Low levels of a harmonic trap with a Gaussian dimple, bounded by tangent power laws

In the continuum in three dimensions, H = −½∇² + V(r) (ħ = 1, unit mass), with V(r) = r²/2 − e^(−0.5r²). A level (n,ℓ) has n radial nodes and angular momentum ℓ. Bound (0,0), (0,1), (1,0), (1,1), (0,3), (2,0), (0,4), (1,3) and (3,0), with errors relative to each level's kinetic energy.

Bounds are rounded outwards (lower ones down, upper ones up). Errors and gaps come from the printed numbers.

Here V′ = r + r e^(−0.5r²) is positive, and V″ = 1 + (1 − r²)e^(−0.5r²). If V is a convex function of h(r), each tangent c + a h lies below V and bounds every level from below, by min–max. Concavity gives upper bounds. Any contact radius t is valid. The tables round the best t, and give the tangent's a and c, the level in the potential a h, and the bound that results. Errors are measured from the middle of the node count's intervals, in the last table.

For h = −1/r, rV″ + 2V′ = 3r + (3r − r³)e^(−0.5r²) is positive, so V is convex in h. Then a = t³ + t³e^(−0.5t²) and c = 1.5t² + (t² − 1)e^(−0.5t²). The Coulomb levels give E ≥ c − 0.5a²/N², with N = n + ℓ + 1. This is best where t³V′ = t⁴ + t⁴e^(−0.5t²) equals N².
level | N | t | a | c | level of a h | lower | error
(0,0) | 1 | 0.88 | 1.1442 | 1.0084 | −0.6546 | 0.353 | 65%
(0,1) | 2 | 1.29 | 3.0808 | 2.785 | −1.186 | 1.59 | 37%
(1,0) | 2 | 1.29 | 3.0808 | 2.785 | −1.186 | 1.59 | 85%
(1,1) | 3 | 1.63 | 5.478 | 4.424 | −1.667 | 2.75 | 63%
(0,3) | 4 | 1.93 | 8.3055 | 6.011 | −2.156 | 3.85 | 20%
(2,0) | 3 | 1.63 | 5.478 | 4.424 | −1.667 | 2.75 | 88%
(0,4) | 5 | 2.2 | 11.595 | 7.601 | −2.689 | 4.91 | 17%
(1,3) | 5 | 2.2 | 11.595 | 7.601 | −2.689 | 4.91 | 43%
(3,0) | 4 | 1.93 | 8.3055 | 6.011 | −2.156 | 3.85 | 90%

For h = r², rV″ − V′ = −r³e^(−0.5r²) is negative, so V is concave in h. Then a = 0.5 + 0.5e^(−0.5t²) and c = (−1 − 0.5t²)e^(−0.5t²). The oscillator gives E ≤ c + M√(0.5a), with M = 4n + 2ℓ + 3. This is best where t³V′ = t⁴ + t⁴e^(−0.5t²) equals 0.25M².
level | M | t | a | c | level of a h | upper | error
(0,0) | 3 | 1.1 | 0.77304 | −0.8764 | 1.8651 | 0.989 | 6.5%
(0,1) | 5 | 1.47 | 0.66972 | −0.7062 | 2.8934 | 2.188 | 5.0%
(1,0) | 7 | 1.79 | 0.6007 | −0.524 | 3.836 | 3.32 | 8.4%
(1,1) | 9 | 2.1 | 0.55513 | −0.353 | 4.742 | 4.39 | 6.6%
(0,3) | 9 | 2.1 | 0.55513 | −0.3534 | 4.7416 | 4.389 | 2.4%
(2,0) | 11 | 2.3 | 0.5355 | −0.259 | 5.692 | 5.44 | 6.8%
(0,4) | 11 | 2.3 | 0.53550 | −0.2588 | 5.6919 | 5.434 | 1.6%
(1,3) | 13 | 2.5 | 0.52197 | −0.1812 | 6.6413 | 6.47 | 3.8%
(3,0) | 15 | 2.7 | 0.51306 | −0.121 | 7.597 | 7.48 | 5.1%

For h = r, V″ = 1 + (1 − r²)e^(−0.5r²) is positive, so V is convex in h. Then a = t + t e^(−0.5t²) and c = (−1 − t²)e^(−0.5t²) − 0.5t². By scaling, E ≥ c + 0.5ε(2a)^(2/3), where ε is a node-count bound for −∇² + r.
level | ε | t | a | c | level of a h | lower | error
(0,0) | 2.3381 | 1.05 | 1.6550 | −1.7628 | 2.5965 | 0.833 | 11%
(0,1) | 3.3612 | 1.43 | 1.9444 | −2.1177 | 4.1560 | 2.038 | 5.6%
(1,0) | 4.0879 | 1.69 | 2.0952 | −2.3527 | 5.3126 | 2.95 | 12%
(1,1) | 4.8844 | 1.97 | 2.253 | −2.642 | 6.663 | 4.02 | 9.2%
(0,3) | 5.0509 | 2 | 2.270671 | −2.67668 | 6.92567 | 4.248 | 3.5%
(2,0) | 5.5205 | 2.2 | 2.3956 | −2.939 | 7.845 | 4.90 | 12%
(0,4) | 5.7944 | 2.3 | 2.4633 | −3.0916 | 8.3884 | 5.296 | 3.2%
(1,3) | 6.3321 | 2.4 | 2.5347 | −3.259 | 9.343 | 6.08 | 7.9%
(3,0) | 6.7867 | 2.6 | 2.6885 | −3.644 | 10.415 | 6.77 | 14%

A validated node count gives the true levels. They are shown with the gap between the best bounds above, the uncertified kinetic energy and mean radius, and the local power 1 + rV″/V′ there:
level | E between | envelope gap | ⟨T⟩ | ⟨r⟩ | power
(0,0) | 0.9306 and 0.9307 | 17% | 0.892 | 1.03 | 1.61
(0,1) | 2.1169 and 2.1170 | 11% | 1.41 | 1.41 | 1.46
(1,0) | 3.164 and 3.165 | 20% | 1.86 | 1.65 | 1.44
(1,1) | 4.2354 and 4.2355 | 16% | 2.35 | 1.92 | 1.50
(0,3) | 4.3307 and 4.3308 | 5.9% | 2.38 | 2.00 | 1.52
(2,0) | 5.246 and 5.247 | 19% | 2.83 | 2.09 | 1.56
(0,4) | 5.3879 and 5.3880 | 4.8% | 2.86 | 2.25 | 1.63
(1,3) | 6.344 and 6.345 | 12% | 3.34 | 2.37 | 1.68
(3,0) | 7.287 and 7.288 | 19% | 3.81 | 2.46 | 1.72

Of the eight steps between these levels in order of energy, the envelopes prove (0,0) < (0,1), (0,1) < (1,0), (1,0) < (1,1), (0,3) < (2,0), (0,4) < (1,3) and (1,3) < (3,0). Convexity in −1/r itself (Baumgartner–Grosse–Martin) puts (1,0) above (0,1), (2,0) above (1,1) and (1,3) above (0,4), in fact by 1.0, 1.0 and 0.96. Concavity in r² puts (1,1) below (0,3), in fact by 0.095.